Blume–Capel model on the 1/5-depleted square lattice, with J₁, J₁′, J₂, J₂′, h and D

The infinite 1/5-depleted square lattice consists of the integer points (x, y) with x + 2y not divisible by 5, with metric R² = x² + y². Each site has a spin S = 0 or ±1, and H = Σ J SᵢSⱼ + Σ D Sᵢ² − Σ h Sᵢ, counting each pair once, with couplings labelled by symmetry class.

class | R² | example | pairs per site
1 | 1 | (1,0) to (2,0) | 1
1′ | 1 | (0,1) to (1,1) | 1/2
2 | 2 | (1,0) to (0,1), ends share no class-1 neighbours | 1
2′ | 2 | (1,0) to (2,1), ends share 2 class-1 neighbours | 1/2

Bound the ground-state energy per site, E₀, for (J₁, J₁′, J₂, J₂′, h, D) = (20, −4, −10, 3, 31, 14), (10, 8, 7, 8, 1, −1), (−3, 1, 1, 1, 1, 1) and (4, 2, 1, −1, 6, 3).

With spatial averages M = ⟨S⟩, Q = ⟨S²⟩ and C = ⟨SᵢSⱼ⟩, the energy per site is E = J₁C₁ + (1/2)J₁′C₁′ + J₂C₂ + (1/2)J₂′C₂′ − hM + DQ. An inequality that holds in every state of a small cluster can be averaged over all the cluster's symmetry images. That makes it a linear constraint on these moments in any configuration, periodic or not. Below, a, b, c, … are the values on a cluster's sites, in order, and brackets give the classes of their pairs. Each step adds a constraint that the last optimum violates, and minimizes E again. The steps were picked from a wider search, with the final certificate known.

For (20, −4, −10, 3, 31, 14), E = −31M + 14Q + 20C₁ − 2C₁′ − 10C₂ + (3/2)C₂′. Term by term, E ≥ −129/2 at the moments (M, Q, C₁, C₁′, C₂, C₂′) = (1, 0, −1, 1, 1, −1).
On the site a (1,0), the integer N = a has ⟨N⟩ = M and ⟨N²⟩ = Q, so N(N−1) ≥ 0 gives L₁ = −M + Q ≥ 0. It was −1 at the last optimum; now linear programming gives E ≥ −101/2 at (1, 1, −1, 1, 1, −1).
On (1,0), (2,0) [in class 1], (a+b)(a+b−1) ≥ 0 gives L₂ = −M + Q + C₁ ≥ 0. It was −1; now E ≥ −61/2 at (1, 1, 0, 1, 1, −1).
On the sites of L₂, (a+b−1)(a+b−2) ≥ 0 gives L₃ = 1 − 3M + Q + C₁ ≥ 0. It was −1; now E ≥ −25 at (1/2, 1, −1/2, 1, 1, −1).
On (1,0), (2,1) [in class 2′], (a+b−1)(a+b−2) ≥ 0 gives L₄ = 1 − 3M + Q + C₂′ ≥ 0. It was −1/2; now E ≥ −97/4 at (1/2, 1, −1/2, 1, 1, −1/2).
On the sites of L₂, −a − b + ab ≥ −1 in all 3² states, so L₅ = 1 − 2M + C₁ ≥ 0. It was −1/2; now E ≥ −83/4 at (1/4, 3/4, −1/2, 1, 1, −1).
On (1,0), (0,1) [in class 2], (b−a)(b−a−1) ≥ 0 gives L₆ = Q − C₂ ≥ 0. It was −1/4; now E ≥ −39/2 at (0, 1, −1, 1, 1, −1).
On the right triangle a (1,0), b (0,1), c (1,1) [ac in class 1; bc in 1′; ab in 2], a² + b² − 2ab + ac − bc ≥ 0 in all 3³ states, so L₇ = 2Q + C₁ − C₁′ − 2C₂ ≥ 0. It was −2; now E ≥ −31/2 at (0, 1, −1, −1, 1, −1).
On (1,0), (2,0), (1,1) [ab, ac in 1; bc in 2′], −5a − 3b − 3c + 3a² + b² + c² + 4ab + 4ac + 2bc ≥ −2 in all 3³ states, so L₈ = 2 − 11M + 5Q + 8C₁ + 2C₂′ ≥ 0. It was −3; now E ≥ −53/4 at (0, 1, −1, −1, 1, 1/2).
On the sites of L₈, −2a − b − c + 2a² + 2ab + 2ac + bc ≥ −1 in all 3³ states, so L₉ = 1 − 4M + 2Q + 4C₁ + C₂′ ≥ 0. It was −1/2; now E ≥ −13 at (1/4, 3/4, −1/2, −1/2, 3/4, 1/2).
The certificate is E + 13 = (1/2)L₂ + (23/2)L₅ + 6L₆ + 2L₇ + (1/2)L₈ + (1/2)L₉, in which no term is negative. From above, a search of periodic cells suggests S = −1 at (0,−1), (−1,0), (1,0), (0,1); S = 0 at (3,0), (2,1), (3,2), (0,3); otherwise S = +1, with periods (4,−2), (2,4) (16-site cell). Per cell SᵢSⱼ sums to −8 over 16, −4 over 8, 12 over 16 and 4 over 8 pairs, which matches the optimum, so E₀ = −13.
Relative to the ordering energy (a uniformly random configuration’s energy minus this one’s), 28/3 + 13 = 67/3, the gap went 231%, 168%, 78%, 54%, 50%, 35%, 29%, 11%, 1.1%, 0, and dropping one constraint reopens it to 0.45% (L₂), 23% (L₅), 12% (L₆), 16% (L₇), 2.2% (L₈) or 1.1% (L₉). For general couplings the multipliers are (2J₁ + J₁′ + 3J₂ − 5J₂′ − h + 3D)/4 on L₂, (2J₁ + J₁′ − 3J₂ − 3J₂′ + h − 3D)/4 on L₅, J₁′ − J₂ on L₆, −J₁′/2 on L₇, (J₂ + J₂′ + h + D − 2J₁ − J₁′)/4 on L₈ and (2J₁ + J₁′ − J₂ − h − D)/2 on L₉. Varying h alone, the proof holds for 29 ≤ h ≤ 32. Below 29 the structure is beaten by S = −1 where x + y ≡ 0 mod 2; otherwise S = +1 (8-site cell), with moments (0, 1, −1, −1, 1, 1). Above 32 it is beaten by S = +1 where x + y ≡ 0 mod 2; otherwise S = 0 (8-site cell), with moments (1/2, 1/2, 0, 0, 1/2, 1/2).

For (10, 8, 7, 8, 1, −1), E = −M − Q + 10C₁ + 4C₁′ + 7C₂ + 4C₂′. With L₁ to L₉, E ≥ −51/2 at (−1/2, 1, −1, −1, −1, −1).
On the sites of L₇, (a+b+c)(a+b+c+1) ≥ 0 gives L₁₀ = 3M + 3Q + 2C₁ + 2C₁′ + 2C₂ ≥ 0. It was −9/2; now E ≥ −52/3 at (1/3, 1, −1/6, −5/6, −1, −1).
On the sites of L₄, (a+b)(a+b−1) ≥ 0 gives L₁₁ = −M + Q + C₂′ ≥ 0. It was −1/3; now E ≥ −17 at (0, 1, −1/2, 0, −1, −1).
On the sites of L₈, (a+b+c)(a+b+c−1) ≥ 0 gives L₁₂ = −3M + 3Q + 4C₁ + 2C₂′ ≥ 0. It was −1; now E ≥ −113/7 at (3/7, 1, −1/7, −1, −1, −4/7).
On the sites of L₇, (2a+2b+c)(2a+2b+c−1) ≥ 0 gives L₁₃ = −5M + 9Q + 4C₁ + 4C₁′ + 8C₂ ≥ 0. It was −40/7; now E ≥ −168/11 at (−1/11, 1, −7/22, −1/22, −1, −1).
On the sites of L₈, (a+b+c)(a+b+c+1) ≥ 0 gives L₁₄ = 3M + 3Q + 4C₁ + 2C₂′ ≥ 0. It was −6/11; now E ≥ −59/4 at (0, 1, −1/4, −1/2, −3/4, −1).
On the sites of L₈, (a+2b+2c)(a+2b+2c−1) ≥ 0 gives L₁₅ = −5M + 9Q + 8C₁ + 8C₂′ ≥ 0. It was −1; now E ≥ −29/2 at (0, 1, −3/8, −3/8, −3/4, −3/4).
On the sites of L₇, ab + ac + bc ≥ −1 in all 3³ states, so L₁₆ = 1 + C₁ + C₁′ + C₂ ≥ 0. It was −1/2; now E ≥ −53/4 at (0, 1, −3/8, 3/8, −1, −3/4).
On the sites of L₈, ab + ac + bc ≥ −1 in all 3³ states, so L₁₇ = 1 + 2C₁ + C₂′ ≥ 0. It was −1/2; now E ≥ −12 at (1/5, 1, −1/10, 1/10, −1, −4/5).
The certificate is E + 12 = L₁₁ + 4L₁₆ + 3L₁₇ + 2(1 − Q) + 3(1 + C₂). Take S = −1 where y ≡ 0 mod 2; otherwise S = +1 (8-site cell). Per cell SᵢSⱼ sums to 0 over 8, 0 over 4, −8 over 8 and −4 over 4 pairs, and the moments are (0, 1, 0, 0, −1, −1), so E₀ = −12.
Relative to the ordering energy, −2/3 + 12 = 34/3, the gap went 119%, 47%, 44%, 37%, 29%, 24%, 22%, 11%, 0, and dropping one constraint reopens it to 1.8% (L₁₁), 12% (L₁₆) or 11% (L₁₇). The simpler choice of S = −1 where 2x − y ≡ 2, 3 mod 5; otherwise S = +1 (4-site cell) has moments (0, 1, −1, 1, −1, 1), so the certificate's nonzero term is L₁₁ = 2, and it lies 2 above the lower bound.

For (−3, 1, 1, 1, 1, 1), E = −M + Q − 3C₁ + (1/2)C₁′ + C₂ + (1/2)C₂′. With L₁ to L₁₇, E ≥ −41/10 at (1/5, 1, 1, −1, −1, −4/5).
On the sites of L₆, (a+b)(a+b−1) ≥ 0 gives L₁₈ = −M + Q + C₂ ≥ 0. It was −1/5; now E ≥ −4 at (0, 1, 1, −1, −1, −1).
On the sites of L₈, (2a−b−c)(2a−b−c−1) ≥ 0 gives L₁₉ = 3Q − 4C₁ + C₂′ ≥ 0. It was −2; now E ≥ −3 at (1, 1, 1, −1, 0, 1).
The certificate is E + 3 = L₁₈ + (1/2)L₁₉ + (3/2)(1 − Q) + (1 − C₁) + (1/2)(1 + C₁′). Take S = −1 where 3x + y ≡ 1, 2, 8, 9 mod 10; otherwise S = +1 (8-site cell). Per cell SᵢSⱼ sums to 8 over 8, −4 over 4, −8 over 8 and 4 over 4 pairs, and the moments are (0, 1, 1, −1, −1, 1), so E₀ = −3.
Relative to the ordering energy, 2/3 + 3 = 11/3, the gap went 30%, 27%, 0, and dropping one constraint reopens it to 14% (L₁₈) or 27% (L₁₉). The simpler choice of S = +1 everywhere has moments (1, 1, 1, 1, 1, 1), so the certificate's nonzero terms are L₁₈ = 1 and 1 + C₁′ = 2, and it lies 1 + (1/2)·2 = 2 above the lower bound.

For (4, 2, 1, −1, 6, 3), E = −6M + 3Q + 4C₁ + C₁′ + C₂ − (1/2)C₂′. With L₁ to L₁₉, E ≥ −11/4 at (1/2, 1/2, 0, −1, 1/4, 1).
On (0,1), (1,1) [in class 1′], (a+b)(a+b−1) ≥ 0 gives L₂₀ = −M + Q + C₁′ ≥ 0. It was −1; now E ≥ −12/5 at (3/10, 7/10, −2/5, −2/5, −1/5, 1).
On the sites of L₄, (a−b)(a−b−1) ≥ 0 gives L₂₁ = Q − C₂′ ≥ 0. It was −3/10; now E ≥ −9/4 at (3/10, 7/10, −2/5, −2/5, −1/5, 7/10).
On the parallelogram a (1,0), b (0,1), c (1,1), d (0,2), add these lines, whose means follow the arrows:
  −2(a + d) − 4(b + c) → −12M
  4(b² + c²) → 8Q
  5(ac + bd) → 10C₁
  8bc → 8C₁′
  3(ab + cd) → 6C₂
Over 3⁴ states the least sum is −4, so L₂₂ = 2 − 6M + 4Q + 5C₁ + 4C₁′ + 3C₂ ≥ 0. It was −6/5; now E ≥ −2 at (3/7, 4/7, −1/7, −1/7, −1/7, 4/7).
On (−1,−1), (1,0), (0,1) [bc in 2; ab in a further class 4, with R² = 5; ac in a further class 4′, with R² = 5], (b+c−a)(b+c−a−1) ≥ 0 gives −M + 3Q + 2C₂ − 2C₄ − 2C₄′ ≥ 0. On a (1,0), b (0,1), c (1,1), d (2,1) [ac, cd in 1; bc in 1′; ab in 2; ad in 2′; bd in a further class 3, with R² = 4], N = 3a+b+c−2d has ⟨N⟩ = 3M and ⟨N²⟩ = 15Q + 2C₁ + 2C₁′ + 6C₂ − 12C₂′ − 4C₃, so N(N−1) ≥ 0 gives −3M + 15Q + 2C₁ + 2C₁′ + 6C₂ − 12C₂′ − 4C₃ ≥ 0. On a (1,0), b (−1,1), c (0,1), d (1,1) [ad, bc in 1; cd in 1′; ac in 2; bd in 3; ab in 4′], N = 2a+b+2c+2d has ⟨N⟩ = 7M and ⟨N²⟩ = 13Q + 12C₁ + 8C₁′ + 8C₂ + 4C₃ + 4C₄′, so (N−1)(N−2) ≥ 0 gives 2 − 21M + 13Q + 12C₁ + 8C₁′ + 8C₂ + 4C₃ + 4C₄′ ≥ 0. On a (1,−1), b (1,0), c (2,0), d (0,1), e (1,1), f (2,1) [bc, be, cf, ef in 1; ab, de in 1′; ac, bd in 2; bf, ce in 2′; ae, df in 3; ad in 4; af, cd in a further class 4″, with R² = 5], N = a+3b+c+d+e−f has ⟨N⟩ = 6M and ⟨N²⟩ = 14Q + 8C₁ + 8C₁′ + 8C₂ − 4C₂′ + 2C₄, so (N−1)(N−2) ≥ 0 gives 1 − 9M + 7Q + 4C₁ + 4C₁′ + 4C₂ − 2C₂′ + C₄ ≥ 0. Adding these four with weights 2, 1, 1 and 4 cancels C₃, C₄ and C₄′ and leaves 6 − 62M + 62Q + 30C₁ + 26C₁′ + 34C₂ − 20C₂′ ≥ 0, or L₂₃ = 3 − 31M + 31Q + 15C₁ + 13C₁′ + 17C₂ − 10C₂′ ≥ 0. It was −33/7; now E ≥ −61/32 at (13/80, 67/80, −27/40, −1/40, −3/10, 67/80).
The certificate is E + 61/32 = (43/32)L₂ + (47/32)L₅ + (3/32)L₁₆ + (3/16)L₂₁ + (1/8)L₂₂ + (1/32)L₂₃. Take S = −1 where 2x − y ≡ 1, 4 mod 10; S = 0 for 7, 8; otherwise S = +1 (8-site cell). Per cell SᵢSⱼ sums to −4 over 8, −1 over 4, 0 over 8 and 3 over 4 pairs, and the moments are (1/4, 3/4, −1/2, −1/4, 0, 3/4), so −61/32 ≤ E₀ ≤ −15/8. The gap, (3/32)·(1/4) + (1/32)·(1/4) = 1/32, comes from L₁₆ = 1/4 and L₂₃ = 1/4. The search did not close it.
Relative to the ordering energy, 2 + 15/8 = 31/8, the gap went 23%, 14%, 9.7%, 3.2%, 0.81%, and dropping one constraint widens it to 2.8% (L₂), 15% (L₅), 1.9% (L₁₆), 1.5% (L₂₁), 3.4% (L₂₂) or 3.2% (L₂₃). The simpler choice of S = −1 where 2x − y ≡ 2, 3 mod 5; otherwise S = +1 (4-site cell) has moments (0, 1, −1, 1, −1, 1), so the certificate's nonzero terms are L₂₂ = 2 and L₂₃ = 5, and it lies (1/8)·2 + (1/32)·5 = 13/32 above the lower bound.

The searches whose results were kept took 0.4 s.